Magnetization steps of spins 1 on a 7-site fragment of the body-centred cubic lattice

All 7 sites have spin s = 1. H = Σ J Sᵢ·Sⱼ over 8 bonds:
J = 1 on 1–5, 2–5, 2–6, 3–6, 4–5, 4–6, 5–7, 6–7
Bound the lowest energy E(S) of each total spin. With M the total Sᶻ, which M are provably the ground state's in H − hM?

Bounds on E(S) are rounded outwards (lower ones down, upper ones up), and the largest ε is rounded up. Gaps, steps and percentages come from the printed numbers.

The polarized state has E(7) = 8×1 = 8. A magnon Σ uᵢS⁻ᵢ lowers this by ε if εuᵢ = Σⱼ J sⱼ(uᵢ − uⱼ). Here Σⱼ J sⱼ is 1 on {1,3}, 2 on {2,4,7} and 4 on {5,6}, which leads to ε(ε − 2)²(ε² − 5ε + 3)(ε² − 7ε + 7) = 0. The largest ε is the top root of ε² − 7ε + 7, just under 5.7913. With each spin split into 2s spins 1/2, magnons are bosons whose hard cores and SᶻSᶻ repulsion (J > 0) only raise the energy, so E(7 − k) ≥ 8 − 5.7913k, and ε is the saturation field.

For S = 4, split H − (52/15)M into solvable pieces, whose minima add up to a lower bound. S(A) sums the spins on the sites A, and a ⊗ b → c gives the sizes of two spins and of their sum. M′ is a piece's own M:
  (1/5) S₅·S(1,2) − (2/5)M′ is least at 1 ⊗ 2 → 1: (1/5)×(−3) − (2/5)×1 = −1; likewise S₅·S(1,4), S₅·S(1,7), S₆·S(2,3), S₆·S(3,4) and S₆·S(3,7)
  (2/15) S₅·S(1,2,4) − (2/5)M′ is least at 1 ⊗ 3 → 2: (2/15)×(−4) − (2/5)×2 = −4/3; likewise S₅·S(1,2,7), S₅·S(1,4,7), S₆·S(2,3,4), S₆·S(2,3,7) and S₆·S(3,4,7)
  (8/15) S(5,6)·S(2,4,7) − (16/15)M′ is least at 2 ⊗ 3 → 1: (8/15)×(−8) − (16/15)×1 = −16/3
Bonds in several pieces get their full J: 3×1/5 + 3×2/15 = 1 on 1–5; 8/15 + 1/5 + 2×2/15 = 1 on 2–5 (and bonds equivalent by symmetry). The pieces' fields total 6×2/5 = 12/5 on 1, 3; 16/15 + 6×2/5 = 52/15 on 2, 4, 5, 6, 7. The field missing on single spins costs at most 2×(16/15)×1 = 32/15. The sum is −6×1 − 6×4/3 − 16/3 − 32/15 = −322/15, so at M = S, E(S) ≥ −322/15 + (52/15)S.

A moment bound minimizes ⟨H⟩ requiring only ⟨O†O⟩ ≥ 0 for spin polynomials O of a given degree (at degree 3, scalars and vectors on connected sites), and that S² acts as S(S+1) in the moments used. From degree 2 it also uses two facts about a sector's lowest state: ⟨[H, Sᵢ·Sⱼ×Sₖ]⟩ = 0, and ⟨[O, [H, O]]⟩ ≥ 0 for O = Σ c Sᵢ·Sⱼ. At S = 4 the sizes are 7 (<0.1 s), 54 (<0.1 s) and 129 (0.1 s) moments. Certified bounds on E(S), with the pieces retuned for each S:
S | multiplets | magnons ≥ | pieces ≥ | degree 1 ≥ | degree 2 ≥ | degree 3 ≥ | trial ≤
6 | 6 | 2.208 | 2.000 | −6.661 | 2.169 | 2.208 | 2.209
5 | 21 | −3.583 | −3.500 | −11.362 | −2.744 | −2.688 | −2.685
4 | 49 | −9.374 | −7.600 | −15.232 | −6.770 | −6.717 | −6.713
3 | 84 | −15.166 | −10.000 | −15.107 | −9.928 | −9.923 | −9.922
2 | 105 | −20.957 | −10.000 | −13.866 | −9.199 | −9.159 | −9.155
1 | 91 | −26.748 | −10.000 | −12.496 | −8.373 | −8.310 | −8.307
0 | 36 | −32.540 | −10.000 | −10.410 | −7.269 | −7.237 | −7.236

Relative to the spectrum's width, about 8 + 9.922 = 17.922, the worst gaps to the trial energies are 141% for magnons (at S = 0), 15% for pieces (at S = 0), 49% for degree 1 (at S = 6), 0.37% for degree 2 (at S = 1) and 0.022% for degree 3.

M = S is lowest wherever its trial energy − hS is below the lower bound − hS′ of every other spin S′. That proves these steps below saturation:
  M = 3 between h = 0 and −6.717 + 9.922 = 3.205
  M = 4 between h = −6.713 + 9.923 = 3.21 and −2.688 + 6.713 = 4.025
  M = 5 between h = −2.685 + 6.717 = 4.032 and 2.208 + 2.685 = 4.893
  M = 6 between h = 2.209 + 2.688 = 4.897 and 8 − 2.209 = 5.791
The widest of these, at 3/7 of the full M, spans 55% of the saturation field. With the upper and lower bounds swapped, the same test shows that S = 0, 1 and 2 are never lowest at any h ≥ 0. The graph is bipartite, so Lieb–Mattis gives S = 3 at h = 0 without any numerics.